21 particles with the logarithmic repulsion −ln r in a periodic 2D cell

21 identical classical particles lie in a periodic cell of area 21, which is a square. They and their images interact by v(r) = −ln r, in a uniform neutralizing background. Enclose e₀, the least value of the energy per particle e.

Bounds, including those on the frustration, are rounded outwards (lower ones down, upper ones up). Gaps come from the printed bounds.

The edges are 4.583, 4.583, and the wave exp(2πik·x) with indices (n₁ n₂) has k² = q/21, where q = n₁² + n₂². Take Ewald's split v = s + w with s = ½E₁(πr²), and let a hat denote the Fourier transform. Then e = b + ½ Σ s(r) + ½ Σ m ŵ(k). The first sum is over a particle's partners and images, averaged over particles, and the second over k ≠ 0, with m = |Σ exp(2πik·x)|²/441. The constant is b = [−ŝ(0) − w(0)]/2 = −0.680486. Both sums are nonnegative, so e₀ ≥ −0.6805.

A Bravais lattice fits if its reciprocal basis has integer indices with determinant ±21. The best found are:
basis | q | first three r (partners) | ½ Σ s | ½ Σ m ŵ | e, at most
(3 3) (2 −5) | 18, 29 | 0.926 (2), 1.175 (4), 1.759 (4) | 0.01220 | 0.01559 | −0.65269
(3 −3) (4 3) | 18, 25 | 0.926 (2), 1.091 (2), 1.327 (2) | 0.01262 | 0.01615 | −0.65171
(1 4) (5 −1) | 17, 26 | 0.9 (2), 1.113 (2), 1.397 (2) | 0.01416 | 0.01835 | −0.6479
(2 −3) (5 3) | 13, 34 | 0.787 (2), 1.272 (2), 1.464 (2) | 0.0271 | 0.0375 | −0.6158
The best of 304 numerical descents is lower by 0.00402. A particle's nearest partners average 0.19 at 0.95, 1.9 at 0.97–1.01, 0.29 at 1.02–1.03, 0.57 at 1.04–1.05, 1.05 at 1.07–1.11 and 1.14 at 1.14–1.18, and its verified energy gives e₀ ≤ −0.65671.

Following Delsarte and Yudin, move a function g(x) = Σ g_k cos(2πk·x)/21 from the first sum to the second. Both stay nonnegative if g lies below s summed over images and g_k ≥ −ŵ(k), and the bound rises by [g₀ − g(0)]/2. Linear programs find g, and Taylor bounds on boxes prove the inequality. Gaps are relative to the 0.0238 between b and the upper bound. Unused waves have g_k = 0, so their ½ Σ m ŵ is dropped, which is listed for the best trial on the same scale. The relaxed (dual) optimum can give an unused wave an impossible m ≤ −0.002, and the first with k² < 5.5 is named.
q up to | waves | lower bound | gap | dropped | violated | seconds
5 | 20 | −0.6784 | 91% | 56% | m(2 2) = −0.74 | 0.06
13 | 44 | −0.6720 | 64% | 51% | m(4 1) = −0.14 | 0.1
20 | 68 | −0.6709 | 60% | 26% | m(4 4) = −0.041 | 0.1
45 | 144 | −0.66007 | 14% | under 0.1% | m(6 4) = −0.14 | 0.2
68 | 220 | −0.65979 | 13% | under 0.1% | m(9 1) = −0.018 | 0.3
104 | 332 | −0.65977 | 13% | under 0.1% | m(10 3) = −0.052 | 0.2
So −0.65977 ≤ e₀ ≤ −0.65671.

Some waves of the best certificate, with m averaged over those related by symmetry (uncertified; 0 means zero within the solvers' tolerance):
indices | number | q | k | ŵ | ŵ + g_k | m, relaxed | m, trial
(1 0) | 4 | 1 | 0.218 | 2.88 | 2.87 | 0 | 3×10⁻⁶
(1 1) | 4 | 2 | 0.309 | 1.24 | 1.23 | 0 | 4×10⁻⁵
(2 0) | 4 | 4 | 0.436 | 0.459 | 0.441 | 0 | 2×10⁻⁵
(2 1) | 8 | 5 | 0.488 | 0.316 | 0.297 | 0 | 5×10⁻⁵
(2 2) | 4 | 8 | 0.617 | 0.126 | 0.106 | 0 | 0.00097
(3 0) | 4 | 9 | 0.655 | 0.0966 | 0.0769 | 0 | 0.0002
(3 1) | 8 | 10 | 0.690 | 0.0749 | 0.0552 | 0 | 0.0001
(3 2) | 8 | 13 | 0.787 | 0.0368 | 0.0200 | 0 | 0.0049
(4 0) | 4 | 16 | 0.873 | 0.0191 | 0.00617 | 0 | 0.0017
(4 1) | 8 | 17 | 0.900 | 0.0155 | 0.00363 | 0 | 0.013
(3 3) | 4 | 18 | 0.926 | 0.0126 | 0.0021 | 0 | 0.013
(4 2) | 8 | 20 | 0.976 | 0.00839 | 0 | 0.12 | 0.14
(4 3) | 8 | 25 | 1.091 | 0.00318 | 0 | 0.29 | 0.27
(5 0) | 4 | 25 | 1.091 | 0.00318 | 0 | 0.24 | 0.29
(5 1) | 8 | 26 | 1.113 | 0.00263 | 0 | 0.21 | 0.064
(5 2) | 8 | 29 | 1.175 | 0.00150 | 0 | 0.022 | 0.030
(4 4) | 4 | 32 | 1.234 | 0.000871 | 0.00097 | 0 | 0.0077
(5 3) | 8 | 34 | 1.272 | 0.000608 | 0.0010 | 0 | 0.0020
(6 0) | 4 | 36 | 1.309 | 0.000425 | 0.0013 | 0 | 0.044
Over all waves, and from unrounded values, the trial's ½ Σ (ŵ + g_k) m is 57% of the gap, with 13% from (3 2), and its pairs' s − g is the rest.

The infinite triangular crystal has e = −0.660559. This cell provably frustrates it, by between 0.00078 and 0.0039 per particle.